Consistent marginals for the spin-(½, 1) Heisenberg chain with three-site exchange

Each cell n ∈ ℤ has spins aₙ and bₙ of lengths ½ and 1 (ħ = 1), and

H = Σₙ [aₙ·bₙ + bₙ·aₙ₊₁ − 0.1 {aₙ·bₙ, bₙ·aₙ₊₁}],

where braces are an anticommutator. Bound the ground-state energy per cell, e, by requiring a cluster's density matrix to look translation invariant.

Gaps and percentages come from the printed, rounded numbers, unless stated otherwise.

On the consecutive sites b₁, a₂, b₂, a₃, b₃ (written b₁…b₃), sharing each term equally among its copies gives

K = (1/2) (a₂·b₂ + a₃·b₃ + b₁·a₂ + b₂·a₃) − (1/10) {a₂·b₂, b₂·a₃},

whose translates add up to H. The lowest sectors of K begin at −1.335 for total spin 0 (4 multiplets), −1.450 for 1 (9) and −1.578021 for 2 (8). So e ≥ −1.57803 (bounds are verified and rounded outwards). Averaged over translations, the true state has the same reduced density matrix (marginal) on b₁a₂b₂ and b₂a₃b₃, and minimizing ⟨K⟩ under that condition raises the bound to −1.56920. To see what matters, each row below requires one more operator to have the same mean on all its copies in the cluster. Each was picked for its gain and simplicity, from up to 13 tried at that step.

operator | copies' means in the previous optimal density matrix | e ≥ | part of the full gain so far | lost if only this row is dropped (from unrounded values)
aₙ·bₙ | −0.78, −0.68 | −1.57431 | 42% | 9%
{bₙ·bₙ₊₁, bₙ₊₁·aₙ₊₁} (anticommutator) | −1.35, −1.43 | −1.57176 | 71% | 57%
bₙ·bₙ₊₁ | 0.929, 0.902 | −1.56922 | 99.8% | 29%

The multipliers of these conditions add terms that cancel between translates. Rounded, they give the certificate

K′ = 0.45 a₂·b₂ + 0.55 a₃·b₃ + 0.5 b₁·a₂ + 0.5 b₂·a₃ − 0.1 {a₂·b₂, b₂·a₃} + 0.15 {b₁·b₂, b₂·a₂} − 0.15 {b₂·b₃, b₃·a₃} + 0.2 b₁·b₂ − 0.2 b₂·b₃.

The lowest sectors of K′ begin at −1.438 for total spin 0, −1.548 for 1 and −1.569362 for 2. So e ≥ −1.56937. The last row's −1.56922 uses the multipliers before rounding, and the full −1.56920 uses all the conditions, in separate certificates.

On a₁…b₃, equal shares give −1.6796, and equal marginals on a₁…b₂ and a₂…b₃ give −1.5560.

operator | copies' means in the previous optimal density matrix | e ≥ | part of the full gain so far | lost if only this row is dropped (from unrounded values)
aₙ·bₙ | −0.99, −0.54, −0.59 | −1.5705 | 88% | 77%
aₙ·bₙ₊₁ | −0.56, −0.34 | −1.5650 | 93% | 11%
bₙ·bₙ₊₁ | 0.864, 0.927 | −1.5565 | 99.6% | 7%

Rounded, the multipliers of these conditions give

K″ = 0.02 a₁·b₁ + 0.48 a₂·b₂ + 0.5 a₃·b₃ + 0.5 b₁·a₂ + 0.5 b₂·a₃ − 0.05 {a₁·b₁, b₁·a₂} − 0.05 {a₂·b₂, b₂·a₃} − 0.1 a₁·b₂ + 0.1 a₂·b₃ − 0.18 b₁·b₂ + 0.18 b₂·b₃.

The lowest sectors of K″ begin at −1.5621 for total spin ½, −1.557 for 3/2 and −1.551 for 5/2. So e ≥ −1.5621. The last row's −1.5565 uses the multipliers before rounding, and the full −1.5560 uses all the conditions, in separate certificates.

Matrix-product states of bond dimension χ give e ≤ −1.5426 (χ = 2), −1.54778 (χ = 4) and −1.54794 (χ = 8 to 32). The best product state found has −1.05000, so the correlation energy is about 0.49794. The table's three lower bounds impose no condition, equal means for the terms of H, and equal marginals. The gap from the third to −1.54794 is given relative to the correlation energy.

best cluster tried of each length | states | no condition | terms of H | marginals | gap | time
a₁b₁a₂ | 12 | −2.2 | −2.2 | −2.2 | 131% | 0.4 s
a₁…b₂ | 36 | −1.799 | −1.596 | −1.596 | 9.7% | 0.04 s
b₁…b₃ | 108 | −1.57803 | −1.5743 | −1.56920 | 4.3% | 0.1 s
a₁…b₃ | 216 | −1.6796 | −1.5704 | −1.5560 | 1.6% | 0.1 s
b₁…b₄ | 648 | −1.566 | −1.563 | −1.5499 | 0.39% | 0.3 s
a₁…b₄ | 1296 | −1.639 | −1.561 | −1.5497 | 0.35% | 0.4 s
b₁…b₅ | 3888 | −1.561 | −1.5567 | −1.54838 | 0.088% | 6 s

Hence −1.54838 ≤ e ≤ −1.54794. The lower bound comes from the marginals on b₁…b₅, by a separate certificate that is not printed. On b₁…b₅, operators outside H close 95% of the gap left at −1.5567.

uncertified mean | optimum on 5 spins | on 9 | trial state
aₙ·bₙ | −0.737 | −0.727 | −0.726
bₙ·aₙ₊₁ | −0.737 | −0.727 | −0.726
{aₙ·bₙ, bₙ·aₙ₊₁} | 0.948 | 0.951 | 0.952
{bₙ·bₙ₊₁, bₙ₊₁·aₙ₊₁} | −1.393 | −1.311 | −1.308
bₙ·bₙ₊₁ | 0.917 | 0.848 | 0.845

With coefficient g on O = {aₙ·bₙ, bₙ·aₙ₊₁}, equal marginals within a₁…b₄ and freshly optimized trial states with χ ≤ 16 give:

g | e ≥ | e ≤ | product state | gap | ⟨O⟩ at the optimum | in the trial state
−0.05 | −1.5026 | −1.5006 | −1.0250 | 0.42% | 0.937 | 0.939
−0.1 | −1.5497 | −1.54794 | −1.05000 | 0.35% | 0.950 | 0.952
−0.15 | −1.5975 | −1.5958 | −1.0750 | 0.33% | 0.962 | 0.963
−0.2 | −1.6459 | −1.6442 | −1.1000 | 0.31% | 0.972 | 0.973
−0.3 | −1.7440 | −1.7423 | −1.1500 | 0.29% | 0.990 | 0.989